Building Bazley's bound for ¹Σ⁺, ³Σ⁺ and ³Π in BLiH⁷⁺ (line, R = 0.5 bohr)

Two electrons move in the continuum around fixed nuclei: B, Li and H lie on a line in that order, with spacing R, where R = 0.5. In atomic units Ĥ = h₁ + h₂ + 1/r₁₂, with h = −∇²/2 − 5/r_B − 3/r_Li − 1/r_H. Energies omit the nuclear repulsion, 3/0.5 + 15/0.5 + 5/1 = 41. The point group is C∞v, of whose rotations about the z axis only multiples of 45° are used to sort the states. In each of the sectors ¹Σ⁺ (totally symmetric), ³Σ⁺ and ³Π (transforming like x), the levels are E₀ ≤ E₁ ≤ …, with each multiplet counted once. Which configurations carry the lower bound on E₀?

Bounds are rounded outwards (lower ones down, upper ones up). Gaps and percentages come from the printed numbers.

The states of h below −1.95 are counted by the eigenvalues above 1 of its Birman–Schwinger kernel. Expanding that in 1950 Sturmians, with a bound on the rest, shows that eigenvalue number 31 is at most 0.956, so there are only 30: 10×σ + 6×π + 3×δ + φ. Gaussian orbitals |i⟩ approximate those, and 3×σ + 2×π more, marked °, allow for correlation. Bounds on their residuals prove h ≥ Σ eᵢ|i⟩⟨i| − 1.95(1 − P), where P projects on all 37. These are the main ones used below, with their radius about the centre of charge, their mean inverse distance from each kind of centre (which shows where they sit) and their e:

orbital | √⟨r²⟩ | ⟨1/r_B⟩ | ⟨1/r_Li⟩ | ⟨1/r_H⟩ | e
1σ | 0.390 | 4.72 | 2.52 | 1.15 | −20.056
2σ | 0.557 | 2.36 | 3.19 | 1.94 | −12.000
1π | 0.777 | 1.62 | 1.54 | 1.06 | −7.969
3σ | 1.06 | 1.41 | 1.25 | 0.96 | −6.833
4σ | 1.2 | 1.23 | 1.27 | 1.61 | −5.341
2π | 1.2 | 1.00 | 1.01 | 1.00 | −4.561
3π | 1.7 | 0.80 | 0.79 | 0.63 | −3.848
6σ | 2.1 | 0.71 | 0.67 | 0.56 | −3.424
7σ | 2.3 | 0.63 | 0.64 | 0.75 | −2.832
6π | 3.1 | 0.48 | 0.47 | 0.40 | −2.253
10σ | 3.5 | 0.43 | 0.41 | 0.36 | −2.054
11σ° | 1.2 | 3.28 | 2.18 | 1.79 | −0.871
12σ° | 1.1 | 2.48 | 3.38 | 1.35 | −0.185
8π° | 1.4 | 2.11 | 1.74 | 0.96 | −0.105
13σ° | 1.3 | 3.28 | 2.30 | 1.05 | 0.608

Without repulsion a configuration has its bare energy, the sum of its e. A state with an electron outside P is only known to lie above −20.056 − 1.95 = −22.006, a ceiling on every bound from these orbitals. Bazley's projection restores part of the repulsion: by Cauchy–Schwarz, 1/r₁₂ is at least the operator that is (Q r₁₂ Q)⁻¹ on a set Q of configurations and 0 elsewhere, so that replacement lowers every level. A bound is set either by an eigenvalue of the matrix inside Q or by something left outside. Q starts from the lowest configuration. Each later step adds the lowest one outside if that holds the bound down, and otherwise the one that gains most at that step. The first few give a certificate: with their bare energies D on a diagonal and a rounded matrix M ≥ Q r₁₂ Q, completing squares in D + M⁻¹ − x leaves as many negative ones as there are eigenvalues below x. That is done with the exact M⁻¹ and shown rounded, without terms under 0.0005, and rounding M and x can leave it a little below the table's row for the same configurations. The conclusions use each table's last row, and not these short certificates.

¹Σ⁺ has 13·14/2 (σ⊗σ) + 8·9/2 (π⊗π) + 3·4/2 (δ⊗δ) + 1·2/2 (φ⊗φ) = 134 configurations. From above, 256 correlated Gaussians give −37.2226, which leaves 2.8894 to recover from bare (1σ)².

added to Q | its bare energy | bound set by | E₀ ≥ | recovered
(1σ)² | −20.056 − 20.056 = −40.112 | Q's matrix | −37.867 | 77.7%
1σ 3σ | −20.056 − 6.833 = −26.889 | Q's matrix | −37.809 | 79.7%
(2σ)² | −12.000 − 12.000 = −24.000 | Q's matrix | −37.772 | 81.0%
1σ 13σ° | −20.056 + 0.608 = −19.448 | Q's matrix | −37.738 | 82.2%
1σ 2σ | −20.056 − 12.000 = −32.056 | Q's matrix | −37.707 | 83.2%
1σ 6σ | −20.056 − 3.424 = −23.480 | Q's matrix | −37.684 | 84.0%
1σ 10σ | −20.056 − 2.054 = −22.110 | Q's matrix | −37.657 | 85.0%
all 134 |  | Q's matrix | −37.450 | 92.1%

For the first three, with x = −37.777:

rows of M | rows of M⁻¹, to four decimals | diagonal of D + M⁻¹ − x
0.446  −0.110  −0.078 | 2.3453  0.2421  0.2484 | 0.0103
−0.110  1.002  0.062 | 0.2421  1.0287  −0.0664 | 11.9167
−0.078  0.062  0.676 | 0.2484  −0.0664  1.5140 | 15.2910

The quadratic form is about 15.291(v₃ + 0.016v₁ − 0.004v₂)² + 11.916(v₂ + 0.020v₁)² + 0.0013v₁². Outside Q nothing is below 1σ 2σ at −32.056, so E₀ ≥ −37.777, against the table's −37.772.

³Σ⁺ has 13·12/2 (σ⊗σ) + 8·7/2 (π⊗π) + 3·2/2 (δ⊗δ) = 109 configurations. From above, 256 correlated Gaussians give −30.5068, which leaves 1.5492 to recover from bare 1σ 2σ.

added to Q | its bare energy | bound set by | E₀ ≥ | recovered
1σ 2σ | −20.056 − 12.000 = −32.056 | Q's matrix | −30.696 | 87.8%
1σ 4σ | −20.056 − 5.341 = −25.397 | Q's matrix | −30.673 | 89.3%
2σ 3σ | −12.000 − 6.833 = −18.833 | Q's matrix | −30.652 | 90.6%
1σ 11σ° | −20.056 − 0.871 = −20.927 | Q's matrix | −30.642 | 91.3%
1σ 7σ | −20.056 − 2.832 = −22.888 | Q's matrix | −30.630 | 92.0%
2σ 12σ° | −12.000 − 0.185 = −12.185 | Q's matrix | −30.623 | 92.5%
1σ 3σ | −20.056 − 6.833 = −26.889 | Q's matrix | −30.617 | 92.9%
all 109 |  | Q's matrix | −30.540 | 97.9%

For the first three, with x = −30.654:

rows of M | rows of M⁻¹, to four decimals | diagonal of D + M⁻¹ − x
0.736  −0.131  −0.124 | 1.4077  0.1435  0.1395 | 0.0057
−0.131  1.216  0.071 | 0.1435  0.8399  −0.0355 | 6.0969
−0.124  0.071  1.178 | 0.1395  −0.0355  0.8657 | 12.6867

The quadratic form is about 12.687(v₃ + 0.011v₁ − 0.003v₂)² + 6.097(v₂ + 0.024v₁)² + 0.0008v₁². Outside Q nothing is below 1σ 3σ at −26.889, so E₀ ≥ −30.654, against the table's −30.652.

³Π has 13·8 (σ⊗π) + 8·3 (π⊗δ) + 3·1 (δ⊗φ) = 131 configurations. From above, 256 correlated Gaussians give −26.6411, which leaves 1.3839 to recover from bare 1σ 1π.

added to Q | its bare energy | bound set by | E₀ ≥ | recovered
1σ 1π | −20.056 − 7.969 = −28.025 | Q's matrix | −26.819 | 87.1%
1σ 3π | −20.056 − 3.848 = −23.904 | Q's matrix | −26.788 | 89.4%
1σ 8π° | −20.056 − 0.105 = −20.161 | Q's matrix | −26.771 | 90.6%
1σ 6π | −20.056 − 2.253 = −22.309 | Q's matrix | −26.751 | 92.1%
1π 3σ | −7.969 − 6.833 = −14.802 | Q's matrix | −26.738 | 93.0%
2σ 2π | −12.000 − 4.561 = −16.561 | Q's matrix | −26.733 | 93.4%
1σ 2π | −20.056 − 4.561 = −24.617 | Q's matrix | −26.729 | 93.6%
all 131 |  | Q's matrix | −26.676 | 97.5%

For the first three, with x = −26.773:

rows of M | rows of M⁻¹, to four decimals | diagonal of D + M⁻¹ − x
0.830  −0.203  −0.090 | 1.2639  0.1761  0.1476 | 0.0119
−0.203  1.657  −0.239 | 0.1761  0.6484  0.1618 | 3.5174
−0.090  −0.239  1.056 | 0.1476  0.1618  0.9962 | 7.6082

The quadratic form is about 7.608(v₃ + 0.019v₁ + 0.021v₂)² + 3.514(v₂ + 0.049v₁)² + 0.0005v₁². Outside Q nothing is below 1σ 2π at −24.617, so E₀ ≥ −26.773, against the table's −26.771.

Taking out of the full Q every configuration with an orbital of one symmetry lowers the bounds by:

orbitals | ¹Σ⁺ | ³Σ⁺ | ³Π
σ | 2.662 (to bare (1σ)²) | 1.516 (to bare 1σ 2σ) | 1.349 (to bare 1σ 1π)
π | 0.070 | 0.014 | 1.349 (to bare 1σ 1π)
δ | under 0.001 | under 0.001 | 0.006
φ | under 0.001 | unused | under 0.001

The full bounds took 52 s. In the vector that attains each (uncertified), the slack comes from the projected repulsion and from replacing h by e. Those two parts reach from the unrounded bound up to that vector's own true energy, and so need not add up to the gap to the Gaussians' upper bound. That gap is also given relative to the ionization energy (the ion's ground energy, from a separate trial function, less this level's upper bound: −20.053 + 37.222 = 17.169 for ¹Σ⁺, −20.053 + 30.506 = 10.453 for ³Σ⁺, −20.053 + 26.641 = 6.588 for ³Π).

sector | leading weights | true − projected repulsion | ⟨h₁ + h₂⟩ − bare | gap
¹Σ⁺ | (1σ)² 0.994, 1σ 2σ 0.0027, 1σ 3σ 0.0012 | 2.8192 − 2.5866 = 0.2326 | 0.0118 | 0.2274 (1.3%)
³Σ⁺ | 1σ 2σ 0.997, 1σ 4σ 0.0010, 1σ 3σ 0.00046 | 1.5205 − 1.4919 = 0.0286 | 0.0071 | 0.0332 (0.32%)
³Π | 1σ 1π 0.992, 1σ 3π 0.0042, 1σ 2π 0.0010 | 1.3424 − 1.3119 = 0.0305 | 0.0090 | 0.0349 (0.53%)